Concavity in a coupling for the Ising model in a tilted field on an open chain of three sites

The bonds ⟨ij⟩ are 1–2, 2–3. With Pauli matrices, H = Σ J ZᵢZⱼ − Σ h Xᵢ − Σ b Zᵢ. Bound the lowest eigenvalue E(h) over the whole range given, and at its midpoint the ground-state mean O of dH/dh, which is −Σ Xᵢ.
  (a) J = −1; b = 1; 2 ≤ h ≤ 4
  (b) J = −1; b = 1 on site 2 and 2 elsewhere; 1 ≤ h ≤ 3

Bounds are rounded outwards (lower ones down, upper ones up). Percentages come from the rounded numbers as printed.

(a) No off-diagonal element is positive, so by Perron–Frobenius some ground state is nonnegative and has every symmetry. Up to the site permutation (1 3), the amplitudes (with their weights) are ψ₁ on ↑↑↑ (1), ψ₂ on ↓↑↑ (2), ψ₃ on ↑↓↑ (1), ψ₄ on ↓↓↑ (2), ψ₅ on ↓↑↓ (1), ψ₆ on ↓↓↓ (1). The weight w counts the configurations that share an amplitude. H is symmetric for the squared norm Σ wψ², and ⟨H⟩ = Σ wψ(Hψ)/Σ wψ². On the amplitudes, H acts as
  (Hψ)₁ = −5ψ₁ − 2hψ₂ − hψ₃
  (Hψ)₂ = −hψ₁ − ψ₂ − hψ₄ − hψ₅
  (Hψ)₃ = −hψ₁ + ψ₃ − 2hψ₄
  (Hψ)₄ = −hψ₂ − hψ₃ + ψ₄ − hψ₆
  (Hψ)₅ = −2hψ₂ + 3ψ₅ − hψ₆
  (Hψ)₆ = −2hψ₄ − hψ₅ + ψ₆

For any positive ψ, the lowest level is a weighted average of the entry-by-entry ratios Hψ/ψ, as the overlap of ψ with that nonnegative ground state shows. So the least ratio is a lower bound (Barta). Barta's bound at the two ends:
  at h = 2, ψ = (58, 26, 20, 13, 12, 9) gives Hψ = (−434, −192, −148, −97, −86, −67) and E ≥ −217/29 ≥ −7.49
  at h = 4, ψ = (57, 38, 33, 28, 26, 24) gives Hψ = (−721, −482, −419, −352, −322, −304) and E ≥ −419/33 ≥ −12.70
A minimum of linear functions is concave, so in between E lies above the chord through these bounds: E ≥ −2.28 − 2.605h.

The trial state (14, 8, 7, 5, 5, 4) gives
  E ≤ [−980 − 128 + 49 + 50 + 75 + 16 + (−322 − 384 − 168 − 190 − 100 − 60)h]/(196 + 128 + 49 + 50 + 25 + 16) = (−918 − 1224h)/464,
so −10.095 ≤ E(3) ≤ −9.89. The midpoint's ground state is a trial state at both ends, so E(midpoint ± s) ≤ E(midpoint) ± sO. Thus (−12.7 + 9.89) ≤ O ≤ (−9.89 + 7.49), or −2.810 ≤ O ≤ −2.400. Numerically (uncertified) E(3) ≈ −9.901 and O ≈ −2.637, so the range is 16% of |O|.

(b) Now
  (Hψ)₁ = −7ψ₁ − 2hψ₂ − hψ₃
  (Hψ)₂ = −hψ₁ − ψ₂ − hψ₄ − hψ₅
  (Hψ)₃ = −hψ₁ − ψ₃ − 2hψ₄
  (Hψ)₄ = −hψ₂ − hψ₃ + ψ₄ − hψ₆
  (Hψ)₅ = −2hψ₂ + 5ψ₅ − hψ₆
  (Hψ)₆ = −2hψ₄ − hψ₅ + 3ψ₆

Barta's bound at the two ends:
  at h = 1, ψ = (48, 8, 8, 2, 2, 1) gives Hψ = (−360, −60, −60, −15, −7, −3) and E ≥ −15/2 = −7.5
  at h = 3, ψ = (52, 23, 24, 14, 11, 9) gives Hψ = (−574, −254, −264, −154, −110, −90) and E ≥ −254/23 ≥ −11.05
The chord gives E ≥ −5.725 − 1.775h.

The trial state (13, 4, 4, 2, 1, 1) gives
  E ≤ [−1183 − 32 − 16 + 8 + 5 + 3 + (−156 − 128 − 68 − 36 − 9 − 5)h]/(169 + 32 + 16 + 8 + 1 + 1) = (−1215 − 402h)/227,
so −9.275 ≤ E(2) ≤ −8.89. The ends then give (−11.05 + 8.89) ≤ O ≤ (−8.89 + 7.5), or −2.160 ≤ O ≤ −1.390. Numerically E(2) ≈ −8.906 and O ≈ −1.800, so the range is 43% of |O|.